Three-spin clusters in a Heisenberg magnet on a graph of seven sites and nine bonds

Site i has spin sᵢ and spin vector Sᵢ (ħ = 1). Enclose the lowest eigenvalue E₀ of
  (a) H = 3S₁·S₂ + 3S₁·S₃ + 3S₁·S₄ + 2S₂·S₄ + S₂·S₅ + 2S₃·S₄ + S₃·S₅ + 2S₅·S₆ + 2S₅·S₇, with all spins 1/2
  (b) H = 3S₁·S₂ + 2S₁·S₃ + 3S₁·S₄ + 2S₂·S₄ + 2S₂·S₅ + 3S₃·S₄ + 2S₃·S₅ + 3S₅·S₆ + 3S₅·S₇, with all spins 1/2

Bounds are rounded outwards (lower ones down, upper ones up). Percentages come from the rounded numbers as printed.

(a) Giving each term its own lowest eigenvalue, E₀ ≥ −57/4. On the doublets of three spins ½, the swaps 2Sᵢ·Sⱼ + ½ act as reflections in mirrors 60° apart. So a cluster with couplings u, v, w has the levels −(u + v + w)/4 ± R/2, with R² = u² + v² + w² − uv − uw − vw, and a quartet at (u + v + w)/4. Split H into these parts:
  S₁·S₂ + S₁·S₃ has R² = 1 + 1 − 1 = 1, minimum −1
  2S₁·S₂ + 2S₁·S₄ + 2S₂·S₄ has R² = 4 + 4 + 4 − 4 − 4 − 4 = 0, minimum −3/2
  2S₁·S₃ + S₁·S₄ + 2S₃·S₄ has R² = 4 + 1 + 4 − 2 − 4 − 2 = 1, minimum −7/4
  S₂·S₅ + S₅·S₆ has R² = 1, minimum −1
  S₃·S₅ + S₅·S₇ has R² = 1, minimum −1
  S₅·S₆ + S₅·S₇ has R² = 1, minimum −1
The shared terms add up: 1 + 2 = 3 for S₁·S₂, S₁·S₃; 2 + 1 = 3 for S₁·S₄; 1 + 1 = 2 for S₅·S₆, S₅·S₇. So E₀ ≥ −29/4 = −7.25.

For an upper bound, take the state with
  S₂ + S₃ (spin 1) and S₁ + S₄ (spin 1) coupled to spin 0, with scalar product −2
  S₆ + S₇ (spin 1) and S₅ coupled to spin 1/2 up, with scalar product −1 and ⟨S₅ᶻ⟩ = −1/6, ⟨S₆ᶻ⟩ = ⟨S₇ᶻ⟩ = 1/3
In a group of sites at its largest spin p, Sᵢ acts as sᵢ/p times the group's spin, and an inner bond gives sᵢsⱼ. The moments follow from a rule: if spins p and q are coupled to total spin S with Sᶻ = S, the first has the mean z component [S(S+1) + p(p+1) − q(q+1)]/(2S + 2). A bond between separate factors of the state gives ⟨Sᵢᶻ⟩⟨Sⱼᶻ⟩. This gives ⟨H⟩ = 3·(−1/2) + 3·(−1/2) + 3·(1/4) + 2·(−1/2) + 2·(−1/2) + 2·(−1/2) + 2·(−1/2) = −25/4 = −6.25.

Hence −7.25 ≤ E₀ ≤ −6.25, a gap of 16% of the trial energy's depth below the spectrum's mean (at 0). Numerically (uncertified) E₀ ≈ −6.3660, so the lower bound has 88% of the slack.

(b) Term by term, E₀ ≥ −69/4. Split H into these parts:
  S₁·S₂ + S₁·S₄ + S₂·S₄ has R² = 1 + 1 + 1 − 1 − 1 − 1 = 0, minimum −3/4
  2S₁·S₂ + 2S₂·S₅ has R² = 4 + 4 − 4 = 4, minimum −2
  2S₁·S₃ + 2S₁·S₄ + 2S₃·S₄ has R² = 0, minimum −3/2
  S₂·S₄ + S₃·S₄ has R² = 1, minimum −1
  S₃·S₅ + S₅·S₆ has R² = 1, minimum −1
  S₃·S₅ + S₅·S₇ has R² = 1, minimum −1
  2S₅·S₆ + 2S₅·S₇ has R² = 4, minimum −2
Here 1 + 2 = 3 for S₁·S₂, S₁·S₄, S₅·S₆, S₅·S₇; 1 + 1 = 2 for S₂·S₄, S₃·S₅; 2 + 1 = 3 for S₃·S₄. So E₀ ≥ −37/4 = −9.25.

For an upper bound, take 3a + 3b + c − d, where a = (1,2)(3,4)(5,6), b = (1,2)(3,4)(5,7), c = (1,3)(2,5)(4,6), d = (1,6)(2,4)(3,5) are products of singlets (↑↓ − ↓↑)/√2, with the free spin up. Between two of them, Sᵢ·Sⱼ is −3/4 or 3/4 times the overlap if their bonds link i to j in an odd or even number of steps, and otherwise 0. So
  ⟨a|H|a⟩ = (3/4)(−3 − 3 − 3) = −27/4
  ⟨a|b⟩ = 1/2, ⟨a|H|b⟩ = (3/8)(−3 − 3 − 3 − 3) = −9/2
  ⟨a|c⟩ = 1/4, ⟨a|H|c⟩ = (3/16)(−3 − 2 + 3 − 2 − 2 − 3 − 2 − 3) = −21/8
  ⟨a|d⟩ = −1/4, ⟨a|H|d⟩ = (−3/16)(−3 − 2 + 3 − 2 − 2 − 3 − 2 − 3) = 21/8
  ⟨b|H|b⟩ = (3/4)(−3 − 3 − 3) = −27/4
  ⟨b|c⟩ = 1/8, ⟨b|H|c⟩ = (3/32)(−3 − 2 + 3 − 2 − 2 − 3 − 2 − 3 − 3) = −51/32
  ⟨b|d⟩ = −1/8, ⟨b|H|d⟩ = (−3/32)(−3 − 2 + 3 − 2 − 2 − 3 − 2 − 3 − 3) = 51/32
  ⟨c|H|c⟩ = (3/4)(−2 − 2) = −3
  ⟨c|d⟩ = −1/4, ⟨c|H|d⟩ = (−3/16)(−3 − 2 + 3 − 2 − 2 − 3 − 2 − 3) = 21/8
  ⟨d|H|d⟩ = (3/4)(−2 − 2) = −3
and ⟨H⟩ = [9·(−27/4) + 18·(−9/2) + 6·(−21/8) − 6·(21/8) + 9·(−27/4) + 6·(−51/32) − 6·(51/32) − 3 − 2·(21/8) − 3]/[9 + 18·(1/2) + 6·(1/4) − 6·(−1/4) + 9 + 6·(1/8) − 6·(−1/8) + 1 − 2·(−1/4) + 1] = −2115/272 ≤ −7.7757.

Hence −9.25 ≤ E₀ ≤ −7.7757, a gap of 19% of the trial energy's depth below the spectrum's mean (at 0). Numerically E₀ ≈ −7.8887, so the lower bound has 92% of the slack.